Certified correlations of a spin-½ Heisenberg strip with three sites and one octagon per cell

Each cell n ∈ ℤ has spins aₙ, bₙ and cₙ of length ½ (ħ = 1), and

H = Σₙ [aₙ·bₙ + 0.75 (aₙ·bₙ₊₁ + bₙ·cₙ₊₁ + cₙ·aₙ₊₂)].

Bound the mean of O = aₙ·aₙ₊₁, averaged over n, in every ground state, and then other correlations.

Bounds, including those on probabilities, are rounded outwards (lower ones down, upper ones up). Widths and probabilities come from the printed bounds.

The spectrum of O runs from −0.75 to 0.25. A matrix-product state of bond dimension χ = 48 has energy at most U = −1.1944 per cell. A ground state of H is a trial state for H + tΣₙO, so if that operator's energy is at least L(t), then t⟨O⟩ ≥ L(t) − U.

For t = 2, that operator is the sum of the translates of

K = 0.1 a₂·b₂ + 0.9 a₃·b₃ + 0.75 a₂·b₃ + 0.75 b₂·c₃ + 0.75 c₁·a₃ + 2 a₂·a₃.

The cluster also holds c₂, which this operator leaves free but the sectors count. The sectors of K begin at −2.1402 for total spin ½, −2.135 for 3/2, −1.378 for 5/2 and 1.3125 for 7/2. So ⟨O⟩ ≥ (−2.141 + 1.1944)/2 ≥ −0.474.

Averaged over translations, any state's density matrix on the consecutive sites a₁, b₁, c₁, a₂, b₂, c₂, a₃, b₃, c₃, a₄, b₄ (written a₁…b₄) has equal marginals on its first and last eight spins. Minimizing the energy over all such matrices, at round values of t picked with hindsight from the optimization below, gives:

t | L(t) | ⟨O⟩
−10 | −3.388 | ≤ 0.220
−5 | −2.262 | ≤ 0.214
−2 | −1.629 | ≤ 0.218
0.5 | −1.250 | ≥ −0.112
1 | −1.271 | ≥ −0.077
2 | −1.649 | ≥ −0.228

With t optimized for each side, and shown rounded, the interval closes as follows. Each row rests on separate certificates, which are not printed. Widths are fractions of the operator's spectral range.

best cluster tried of each length, by L(0) | L(0) | best t (lower, upper) | ⟨O⟩ | width | time
c₁…c₃ | −1.735 | 1.45, −14 | −0.360 to 0.238 | 60% | 0.09 s
b₁…c₃ | −1.734 | 1.457, −13 | −0.351 to 0.235 | 59% | 0.1 s
a₁…c₃ | −1.420 | 1.03, −8.0 | −0.235 to 0.226 | 46% | 0.2 s
a₁…a₄ | −1.355 | 0.944, −7.2 | −0.127 to 0.219 | 35% | 0.6 s
a₁…b₄ | −1.292 | 0.84, −3.7 | −0.067 to 0.213 | 28% | 3 s

Without any U, a₁…b₄ allows −0.501 to 0.25; with U = −0.531 (χ = 1), −0.501 to 0.25; with U = −0.847 (χ = 2), −0.393 to 0.248; with U = −0.955 (χ = 4), −0.308 to 0.242; with U = −1.065 (χ = 8), −0.205 to 0.233.

The same method bounds other means. The last two columns, from the density matrix that gives L(0) and from the trial state, are uncertified.

operator | spectral range | proved on a₁…b₄ | width | at L(0) | trial state
aₙ·bₙ | 1 | −0.604 to −0.080 | 52% | −0.357 | −0.411
aₙ·bₙ₊₁ | 1 | −0.533 to −0.029 | 50% | −0.309 | −0.238
bₙ·cₙ₊₁ | 1 | −0.586 to −0.274 | 31% | −0.468 | −0.403
bₙ·cₙ | 1 | −0.309 to 0.098 | 41% | −0.092 | −0.095
aₙ·cₙ | 1 | −0.168 to 0.169 | 34% | 0.025 | 0.039
bₙ·aₙ₊₁ | 1 | −0.236 to 0.109 | 35% | −0.047 | −0.057
aₙ·aₙ₊₁ | 1 | −0.067 to 0.213 | 28% | 0.115 | 0.111
cₙ·cₙ₊₁ | 1 | −0.158 to 0.213 | 37% | 0.088 | 0.093
aₙ·cₙ₊₁ | 1 | −0.051 to 0.25 | 30% | 0.180 | 0.175

These averages over n have consequences. The spins bₙ and cₙ₊₁ are entangled for at least some n, as −0.274 < −0.25, the limit for separable states, and form a singlet with mean probability 52.4 to 83.6%. The signs of ⟨bₙ·cₙ⟩, ⟨aₙ·cₙ⟩, ⟨bₙ·aₙ₊₁⟩, ⟨aₙ·aₙ₊₁⟩, ⟨cₙ·cₙ₊₁⟩ and ⟨aₙ·cₙ₊₁⟩ stay open.